Building the Kantorovich potential of four electrons on 8 sites of a square lattice

A finite lattice model has four electrons, at most one per site. The sites are A (0,0), B (1,0), C (0,1), D (1,1), E (2,1), F (3,1), G (0,2), H (1,2):

  A B
  C D E F
  G H

The gate-screened pair energy 200(1/r − 1/√(r² + 16)) is rounded to w = 151, 94, 55, 46, 27, 24 at squared distances r² = 1, 2, 4, 5, 9, 10. The mean occupations are ρ = A 0.95, B 0.95, C 0.55, D 0.5, E 0.35, F 0.2, G 0.25, H 0.25. A plan is a mixture of configurations (lists of occupied sites) with these means, and V is the least mean repulsion of any plan. No quantum state with these occupations has less.

The pair energies are
    B   C   D   E   F   G   H
A 151 151  94  46  24  55  46
B      94 151  94  46  46  55
C         151  55  27 151  94
D             151  55  94 151
E                 151  46  94
F                      24  46
G                         151

Given any potential u on the sites, call a configuration's repulsion minus its sum of u its net energy. If c is the lowest of the 70 net energies, averaging gives V ≥ c + Σ u_i ρ_i. Start from u = 0. The lowest configurations are ABFG, ADFG, AEFG, AFGH, so V ≥ c = 151 + 24 + 55 + 46 + 46 + 24 = 346.

If every lowest configuration has at most k electrons in a set S, but ρ(S) > k, raising u on S by δ gains δ(ρ(S) − k), until a fuller configuration ties. Each step scans many sets for an S with a large gain. It lists the configurations that are lowest, then one that ties with them soonest and its present net energy. A site written twice counts double, and is raised by 2δ.
1. S = ABCD has ρ = 2.95 but gets at most 2 from ABFG, ADFG, AEFG, AFGH. ABCF has 3 there, at 493, so δ = 147. Now u = (147, 147, 147, 147, 0, 0, 0, 0), c = 52, V ≥ 485.65.
2. S = ABCDEGH has ρ = 3.8 but gets 3 from ABCF, ABFG, ADFG. ABEG has 4 there, at 438 − 147 − 147 = 144, so δ = 92. Now u = (239, 239, 239, 239, 92, 0, 92, 92), c = −224, V ≥ 559.25.
3. S = DEH has ρ = 1.1 but gets at most 1 from ABCF, ABEG, ABFG, ADFG. ABEH has 2 there, at 486 − 239 − 239 − 92 − 92 = −176, so δ = 48. Now u = (239, 239, 239, 287, 140, 0, 92, 140), c = −272, V ≥ 564.05.
4. S = ABCD has ρ = 2.95 but gets 2 from ABEG, ABEH, ACEH, ADEG, ADFG, BCEH. ABCE has 3 there, at 591 − 239 − 239 − 239 − 140 = −266, so δ = 6. Now u = (245, 245, 245, 293, 140, 0, 92, 140), c = −284, V ≥ 569.75.
5. S = BF has ρ = 1.15 but gets at most 1 from ABCE, ABCH, ABDG, ABEG, ABEH, ACEH, ADEG, ADFG, BCEH. BCFH has 2 there, at 362 − 245 − 245 − 140 = −268, so δ = 16. Now u = (245, 261, 245, 293, 140, 16, 92, 140), c = −300, V ≥ 572.15.
6. S = ABF has ρ = 2.1 but gets at most 2 from ABCE, ABCH, ABDG, ABEG, ABEH, ADFG, BCEH, BCFH. ABDF has 3 there, at 521 − 245 − 261 − 293 − 16 = −294, so δ = 6. Now u = (251, 267, 245, 293, 140, 22, 92, 140), c = −312, V ≥ 572.75.
7. S = CD has ρ = 1.05 but gets at most 1 from ABCE, ABCH, ABDF, ABDG, ABEG, ABEH, ABFH, ADFG, BCFH. ACDF has 2 there, at 502 − 251 − 245 − 293 − 22 = −309, so δ = 3. Now u = (251, 267, 248, 296, 140, 22, 92, 140), c = −315, V ≥ 572.9.
8. S = DEH has ρ = 1.1 but gets 1 from ABCE, ABCH, ABDF, ABDG, ACDF, ADFG, BCFH. ABEH has 2 there, at 486 − 251 − 267 − 140 − 140 = −312, so δ = 3. Now u = (251, 267, 248, 299, 143, 22, 92, 143), c = −318, V ≥ 573.2.
9. S = BCDDEH has ρ = 3.1 but gets at most 3 from ABCE, ABCH, ABDF, ABDG, ABEH, ACDF, ADFG, BCFH. BCEH has 4 there, at 486 − 267 − 248 − 143 − 143 = −315, so δ = 3. Now u = (251, 270, 251, 305, 146, 22, 92, 146), c = −327, V ≥ 573.5.
10. S = ABCDDEH has ρ = 4.05 but gets at most 4 from ABCE, ABCH, ABDF, ABDG, ABEH, ACDF, BCEH, BCFH. ABDH has 5 there, at 648 − 251 − 270 − 305 − 146 = −324, so δ = 3. Now u = (254, 273, 254, 311, 149, 22, 92, 149), c = −339, V ≥ 573.65.

The lowest configurations can now be mixed into ρ, and such a plan attains the bound:
probability | configuration | repulsion | sum of u
0.3 | ABCE | 151 + 151 + 46 + 94 + 94 + 55 = 591 | 930
0.25 | ABDG | 151 + 94 + 55 + 151 + 46 + 94 = 591 | 930
0.15 | ABCH | 151 + 151 + 46 + 94 + 55 + 94 = 591 | 930
0.15 | ABDF | 151 + 94 + 24 + 151 + 46 + 55 = 521 | 860
0.05 | ABDH | 151 + 94 + 46 + 151 + 55 + 151 = 648 | 987
0.05 | ACDF | 151 + 94 + 24 + 151 + 27 + 55 = 502 | 841
0.05 | BCEH | 94 + 94 + 55 + 55 + 94 + 94 = 486 | 825
Hence V = 0.3·591 + 0.25·591 + 0.15·591 + 0.15·521 + 0.05·648 + 0.05·502 + 0.05·486 = 573.65, which is 101.92 below the mean field, Σ_{i<j} w_ij ρ_i ρ_j ≈ 675.57. Relative to that 101.92, the gap was 223% initially, 14% after step 2, 1.5% after step 5, 0.44% after step 8 and 0.15% after step 9.